Bounds on the magnetization curve of the spin-1 Heisenberg antiferromagnet on a modulated simple cubic lattice, J = (1/2, 1/4, 1)

Spins 1 sit on an infinite simple cubic lattice with a periodic pattern of couplings. Its 3D cell has eight sites (A1 to A3, B, C1 to C3, D), and B(1,0,0) is B shifted by (1,0,0) cells. Each cell's 24 bonds form three symmetry classes:
class 1, J₁ = 1/2: A1–B, A1–B(1,0,0), A2–B, A2–B(0,0,−1), A3–B, A3–B(0,1,0) (making a connected net)
class 2, J₂ = 1/4: A1–C2, A1–C2(0,0,1), A1–C3, A1–C3(0,−1,0), A2–C1, A2–C1(0,−1,0), A2–C2, A2–C2(−1,0,0), A3–C1, A3–C1(0,0,1), A3–C3, A3–C3(−1,0,0) (making a connected net)
class 3, J₃ = 1: C1–D, C1–D(−1,0,0), C2–D, C2–D(0,−1,0), C3–D, C3–D(0,0,1) (making a connected net)
H = Σ J Sᵢ·Sⱼ − h Σ Sᶻᵢ counts each bond once, with ħ = 1. Bound the ground-state energy per site e at every h ≥ 0, and the field h* at which all spins become polarized.

Decimal bounds and ranges are rounded outwards (lower ends down, upper ends up). Gaps come from the rounded bounds.

Let c₁, c₂, c₃ be the mean of ⟨S·S⟩ over each class, and m that of ⟨Sᶻ⟩, which by site letter is m = (3/8)m(A) + (1/8)m(B) + (3/8)m(C) + (1/8)m(D). Then e = (3/8)c₁ + (3/8)c₂ + (3/4)c₃ − hm. A piece with total spin T has Tᶻ ≤ T, so any rising line under its levels, plotted against T, is an operator inequality in Tᶻ. Averaged over the piece's symmetry copies, it holds for these means in any state. S₁, S₂, … are a piece's spins as listed, and a sum of spins shares its letter with its quantum number.

The bond A1–B has levels −2, −1, 1 at T = 0, 1, 2, so c₁ ≥ max[−2, m(A) + m(B) − 2, 2m(A) + 2m(B) − 3].
The bond A1–C2 likewise gives c₂ ≥ max[−2, m(A) + m(C) − 2, 2m(A) + 2m(C) − 3].
The bond C1–D likewise gives c₃ ≥ max[−2, m(C) + m(D) − 2, 2m(C) + 2m(D) − 3].
(a) On the six-arm star {D, C1, C2, C3, C1(1,0,0), C2(0,1,0), C3(0,0,−1)}, K = S₂+…+S₇ and T = S₁+K give S₁·K = (1/2)T(T+1) − (1/2)K(K+1) − 1. Its lowest level for each T is −2, −3, −4, −5, −6, −7, −1, 6 at T = 0, 1, 2, 3, 4, 5, 6, 7, and Tᶻ averages to 6m(C) + m(D). So
  6c₃ ≥ max[−7, 36m(C) + 6m(D) − 37, 42m(C) + 7m(D) − 43].
(b) On the square {A1, A2, B, C2} (opposite corners first), K = S₁+S₂, L = S₃+S₄ and T = K+L give K·L = (1/2)T(T+1) − (1/2)L(L+1) − (1/2)K(K+1). Its lowest level for each T is −6, −5, −3, 0, 4 at T = 0, 1, 2, 3, 4, and Tᶻ averages to 2m(A) + m(B) + m(C). So
  2c₁ + 2c₂ ≥ max[−6, 2m(A) + m(B) + m(C) − 6, 4m(A) + 2m(B) + 2m(C) − 7, 6m(A) + 3m(B) + 3m(C) − 9, 8m(A) + 4m(B) + 4m(C) − 12].
(c) The six-arm star {B, A1, A2, A3, A1(−1,0,0), A2(0,0,1), A3(0,−1,0)} has the levels of (a), and Tᶻ averages to 6m(A) + m(B). So
  6c₁ ≥ max[−7, 36m(A) + 6m(B) − 37, 42m(A) + 7m(B) − 43].
(d) The six-arm star {A1, B, C2, C3, B(1,0,0), C2(0,0,1), C3(0,−1,0)} has the levels of (a), and Tᶻ averages to m(A) + 2m(B) + 4m(C). So
  2c₁ + 4c₂ ≥ max[−7, 6m(A) + 12m(B) + 24m(C) − 37, 7m(A) + 14m(B) + 28m(C) − 43].

Minimizing e under these, with c₁ ≤ 1, c₂ ≤ 1, c₃ ≤ 1, |m(A)| ≤ 1, |m(B)| ≤ 1, |m(C)| ≤ 1 and |m(D)| ≤ 1, gives a broken line:
h | optimal c₁, c₂, c₃ | optimal m(A), m(B), m(C), m(D) | e ≥
0 to 3/2 | −7/6, −7/6, −7/6 | 0, 1/3, 5/6, 0 | −7/4 − (17/48)h
3/2 to 2 | −7/6, −1, −7/6 | 14/15, −3/5, 1/15, 23/30 | −27/16 − (19/48)h
2 to 18/7 | −7/6, −1/3, −7/6 | 13/15, −1/5, 7/15, 11/30 | −23/16 − (25/48)h
18/7 to 54/13 | −7/6, 17/48, −7/6 | 27/32, −1/16, 5/6, 0 | −151/128 − (159/256)h
54/13 to 36/7 | −4/9, 4/9, −7/6 | 8/9, 7/18, 5/6, 0 | −7/8 − (25/36)h
36/7 to 16/3 | −1/6, 1/2, −7/6 | 11/12, 1/2, 5/6, 0 | −3/4 − (23/32)h
16/3 to 6 | 1, 2/3, −7/6 | 1, 1, 5/6, 0 | −1/4 − (13/16)h
6 to 66/7 | 1, 2/3, −1 | 1, 1, 5/6, 1/6 | −1/8 − (5/6)h
66/7 to 10 | 1, 5/6, −1/6 | 1, 1, 11/12, 1/2 | 9/16 − (29/32)h
above 10 | 1, 1, 1 | 1, 1, 1, 1 | 3/2 − h
As e is concave in h, and its slope is at least −1, only the corners need proof, each by a positive combination of the inequalities. For example:
  h = 0: e = (3/4)c₃ + (3/16)c₁ + (3/16)(c₁ + 2c₂) ≥ −7/8 − 7/32 − 21/32 = −7/4
  h = 36/7: e = (15/56)(c₁ − 2m(A) − 2m(B)) + (3/8)(c₂ − 2m(A) − 2m(C)) + (15/28)(c₃ − m(C) − m(D)) + (3/28)c₃ + (3/28)(c₃ − 6m(C) − m(D)) + (3/28)(c₁ − 6m(A) − m(B)) ≥ −45/56 − 9/8 − 15/14 − 1/8 − 37/56 − 37/56 = −249/56
  h = 10: e = (9/4)(−m(A)) + (1/2)(−m(B)) + (3/8)(c₁ − 2m(A) − 2m(B)) + (3/8)(c₂ − 2m(A) − 2m(C)) + (9/20)(c₃ − 2m(C) − 2m(D)) + (1/20)(6c₃ − 42m(C) − 7m(D)) ≥ −9/4 − 1/2 − 9/8 − 9/8 − 27/20 − 43/20 = −17/2

Trial states give upper bounds. In the cone state the spins have azimuth 0° at A1, 0° at A2, 0° at A3, 180° at B, 180° at C1, 180° at C2, 180° at C3, 0° at D in every cell, and one polar angle θ. So e ≤ −(3/2) sin²θ + (3/2) cos²θ − h cos θ, which is least at cos θ = (1/6)h, up to 1.
State 1 has A1, A2, A3 and D down and the rest up: c₁ = −1, c₂ = −1, c₃ = −1 and m = 0, so e ≤ −3/2.
State 2 has D down and the rest up: c₁ = 1, c₂ = 1, c₃ = −1 and m = 3/4, so e ≤ −(3/4)h.
State 3 has all spins up: c₁ = 1, c₂ = 1, c₃ = 1 and m = 1, so e ≤ 3/2 − h.

The pieces are added one at a time below. Gaps are relative to 1.500, the size of the trial energy at h = 0. The last column is what the inequalities allow once e is at most the trial energy, before that is rounded.
h | e ≥ from bonds | with (a) | with (b) | with (c) | with (d) | e ≤ | gap | m over its saturated value
0 | −3.000 | −2.375 | −2.000 | −2.000 | −1.750 | −1.500 (state 1) | 17% | ≤ 0.49
2 | −3.125 | −2.709 | −2.584 | −2.480 | −2.480 | −1.833 (cone) | 43% | 0.04 to 0.83
4 | −4.000 | −3.750 | −3.730 | −3.665 | −3.665 | −3.000 (state 2) | 44% | 0.31 to 0.92
6 | −5.250 | −5.125 | −5.125 | −5.125 | −5.125 | −4.500 (state 3) | 42% | 0.50 to 1.00
8 | −7.000 | −6.792 | −6.792 | −6.792 | −6.792 | −6.500 (state 3) | 19% | 0.71 to 1.00

Above h = 10 the lower bound equals the polarized state's energy, so h* ≤ 10. The cone is lower than that state up to h = 6. Small tilts εu, with u = 0, 0, 0, 0, −2, −2, −2, 5 on A1, A2, A3, B, C1, C2, C3, D, do better. As Σ(uᵢ − uⱼ)² is 0, 48 and 294 by class, they change a cell's energy by ε²/2 times hΣSᵢuᵢ² − ΣJSᵢSⱼ(uᵢ − uⱼ)² = 37h − 306, which is negative for h < 306/37. So 8.270 ≤ h* ≤ 10.000.